Critical couplings of the well (1 − r)²/(1 + r)⁶, from Birman–Schwinger traces

In the continuum in three dimensions, H = −∇² − g v(r) (ħ = 1, mass ½), with v(r) = (1 − r)²/(1 + r)⁶. Bound states with ℓ = 0 appear at couplings g₁ < g₂ < …. Bound the first two from the sums Tₙ = Σⱼ gⱼ⁻ⁿ, then repeat for v multiplied by 1/(1 + r)² and for v multiplied by r/(1 + r).

Bounds are rounded outwards (lower ones down, upper ones up). Percentages come from the printed numbers.

At zero energy the reduced radial function obeys f″ = −g v f. Starting from f(∞) = 1, it is regular when the Jost function D(g), its value at r = 0, vanishes. With y = 1 + r and f = Σ(−g)ⁿfₙ, f₀ = 1, the step from v fₙ to fₙ₊₁ turns y^(−p) into y^(2−p)/((p − 1)(p − 2)). With D = Σ(−g)ⁿdₙ:

v f₀ = 1/y⁴ − 4/y⁵ + 4/y⁶
f₁ = 1/(6y²) − 1/(3y³) + 1/(5y⁴)
d₁ = 1/6 − 1/3 + 1/5 = 1/30 ≈ 0.03333333
v f₁ = 1/(6y⁶) − 1/y⁷ + 11/(5y⁸) − 32/(15y⁹) + 4/(5y¹⁰)
f₂ = 1/(120y⁴) − 1/(30y⁵) + 11/(210y⁶) − 4/(105y⁷) + 1/(90y⁸)
d₂ = 1/120 − 1/30 + 11/210 − 4/105 + 1/90 = 1/2520 ≈ 0.0003968254
v f₂ = 1/(120y⁸) − 1/(15y⁹) + 23/(105y¹⁰) − 8/(21y¹¹) + 47/(126y¹²) − 62/(315y¹³) + 2/(45y¹⁴)
f₃ = 1/(5040y⁶) − 1/(840y⁷) + 23/(7560y⁸) − 4/(945y⁹) + 47/(13860y¹⁰) − 31/(20790y¹¹) + 1/(3510y¹²)
d₃ = 1/5040 − 1/840 + 23/7560 − 4/945 + 47/13860 − 31/20790 + 1/3510 = 1/432432 ≈ 2.312502×10⁻⁶
v f₃ = 1/(5040y¹⁰) − 1/(504y¹¹) + 13/(1512y¹²) − 4/(189y¹³) + 193/(5940y¹⁴) − 19/(594y¹⁵) + 17/(858y¹⁶) − 64/(9009y¹⁷) + 2/(1755y¹⁸)
f₄ = 1/(362880y⁸) − 1/(45360y⁹) + 13/(166320y¹⁰) − 1/(6237y¹¹) + 193/(926640y¹²) − 19/(108108y¹³) + 17/(180180y¹⁴) − 4/(135135y¹⁵) + 1/(238680y¹⁶)
d₄ = 1/126023040 ≈ 7.935057×10⁻⁹
d₅ = 1/55870214400, d₆ = 1/35045861760000

Decimals are shown rounded, and later steps use unrounded values. D is the determinant Π(1 − g/gⱼ) of a positive kernel, so T₁ = d₁, T₂ = d₁T₁ − 2d₂, and so on by Newton's identities:

T₂ = 1/900 − 1/1260 = 1/3150 ≈ 0.0003174603
T₃ = 1/94500 − 1/75600 + 1/144144 = 29/6756750 ≈ 4.292004×10⁻⁶
T₄ = 29/202702500 − 1/7938000 + 1/12972960 − 1/31505760 = 251/4020266250 ≈ 6.243368×10⁻⁸
T₅ ≈ 9.370652×10⁻¹⁰, T₆ ≈ 1.429186×10⁻¹¹

Positivity means Tₙ^(−1/n) < g₁ < Tₙ₋₁/Tₙ. By Bonferroni's inequalities, the first zero of D cut off at order n is a lower bound for odd n and an upper one for even n. A validated node count gives 64.4038 < g₁ < 64.4039, and brackets give each printed bound's relative error, from the middle of that interval.

n | Tₙ^(−1/n) | Tₙ₋₁/Tₙ | zero at order n
1 | 30.0 (53%) | none | 30.0 (53%)
2 | 56.1 (13%) | 105.0 (63%) | none
3 | 61.5 (4.5%) | 74.0 (15%) | 53.3 (17%)
4 | 63.2 (1.9%) | 68.8 (6.8%) | none
5 | 63.92 (0.75%) | 66.7 (3.6%) | 63.94 (0.72%)
6 | 64.19 (0.33%) | 65.6 (1.9%) | 64.442 (0.059%)

Four traces also define a 2×2 Ritz problem, (T₁ − gT₂)(T₃ − gT₄) = (T₂ − gT₃)², or g² − (39039/76)g + 2297295/76 = 0. Its roots G₁ ≈ 67.7934 and G₂ ≈ 445.88 give g₁ ≤ 67.8, 1.3 times closer than T₃/T₄, and g₂ ≤ 446. Taking G₂⁻⁴ ≈ 2.53×10⁻¹¹ out of T₄ raises that trace's bound from 63.2623 to g₁ ≥ 63.2687, which removes 0.56% of its error. Taking G₁⁻² ≈ 0.00021758 out of T₂ gives g₂ ≥ 100, which is 19% below the node count's g₂ ≈ 123.73.

For v multiplied by 1/(1 + r)²:
v f₀ = 1/y⁶ − 4/y⁷ + 4/y⁸
f₁ = 1/(20y⁴) − 2/(15y⁵) + 2/(21y⁶)
d₁ = 1/20 − 2/15 + 2/21 = 1/84 ≈ 0.01190476
v f₁ = 1/(20y¹⁰) − 1/(3y¹¹) + 29/(35y¹²) − 32/(35y¹³) + 8/(21y¹⁴)
f₂ = 1/(1440y⁸) − 1/(270y⁹) + 29/(3850y¹⁰) − 8/(1155y¹¹) + 2/(819y¹²)
d₂ = 1/1440 − 1/270 + 29/3850 − 8/1155 + 2/819 = 839/21621600 ≈ 0.00003880379
v f₂ = 1/(1440y¹⁴) − 7/(1080y¹⁵) + 10447/(415800y¹⁶) − 2696/(51975y¹⁷) + 13576/(225225y¹⁸) − 1688/(45045y¹⁹) + 8/(819y²⁰)
f₃ = 1/(224640y¹²) − 1/(28080y¹³) + 10447/(87318000y¹⁴) − 337/(1559250y¹⁵) + 1697/(7657650y¹⁶) − 844/(6891885y¹⁷) + 4/(140049y¹⁸)
d₃ = 3181/53330659200 ≈ 5.964674×10⁻⁸
d₄ ≈ 5.353511×10⁻¹¹
T₂ = 1/7056 − 839/10810800 = 1213/18918900 ≈ 0.00006411578
T₃ = 1213/1589187600 − 839/1816214400 + 3181/17776886400 = 1712/3564636075 ≈ 4.802734×10⁻⁷
T₄ ≈ 5.717541×10⁻⁹ − 2.487935×10⁻⁹ + 7.100802×10⁻¹⁰ − 2.141404×10⁻¹⁰ ≈ 3.725546×10⁻⁹
Then g² − 1652.749g + 195852.0 = 0, so 127.999 ≤ g₁ ≤ 128.49 and, from T₂, 531 ≤ g₂ ≤ 1525.

For v multiplied by r/(1 + r):
v f₀ = 1/y⁴ − 5/y⁵ + 8/y⁶ − 4/y⁷
f₁ = 1/(6y²) − 5/(12y³) + 2/(5y⁴) − 2/(15y⁵)
d₁ = 1/6 − 5/12 + 2/5 − 2/15 = 1/60 ≈ 0.01666667
v f₁ = 1/(6y⁶) − 5/(4y⁷) + 229/(60y⁸) − 92/(15y⁹) + 83/(15y¹⁰) − 8/(3y¹¹) + 8/(15y¹²)
f₂ = 1/(120y⁴) − 1/(24y⁵) + 229/(2520y⁶) − 23/(210y⁷) + 83/(1080y⁸) − 4/(135y⁹) + 4/(825y¹⁰)
d₂ = 1/120 − 1/24 + 229/2520 − 23/210 + 83/1080 − 4/135 + 4/825 = 1/11550 ≈ 0.00008658009
v f₂ = 1/(120y⁸) − 1/(12y⁹) + 461/(1260y¹⁰) − 67/(72y¹¹) + 11477/(7560y¹²) − 463/(280y¹³) + 62677/(51975y¹⁴) − 563/(990y¹⁵) + 1168/(7425y¹⁶) − 16/(825y¹⁷)
f₃ = 1/(5040y⁶) − 1/(672y⁷) + 461/(90720y⁸) − 67/(6480y⁹) + 11477/(831600y¹⁰) − 463/(36960y¹¹) + 62677/(8108100y¹²) − 563/(180180y¹³) + 584/(779625y¹⁴) − 1/(12375y¹⁵)
d₃ = 71/324324000 ≈ 2.189169×10⁻⁷
d₄ ≈ 3.239784×10⁻¹⁰
T₂ = 1/3600 − 1/5775 = 29/277200 ≈ 0.0001046176
T₃ = 29/16632000 − 1/693000 + 71/108108000 = 23/24024000 ≈ 9.573760×10⁻⁷
T₄ = 23/1441440000 − 29/3201660000 + 71/19459440000 − 6109/4714049340000 ≈ 9.251166×10⁻⁹
Then g² − 1053.868g + 97753.15 = 0, so 101.968 ≤ g₁ ≤ 102.79 and, from T₂, 316 ≤ g₂ ≤ 952.

In these two cases node counts give g₁ ≈ 128.046 and 102.065, and g₂ ≈ 655.69 and 422.46, so g₂/g₁ goes from 1.92 to 5.12 and 4.14. Bargmann's 1/T₁ now falls short of g₁ by 34% and 41%, and T₂^(−1/2) by 2.5% and 4.2%.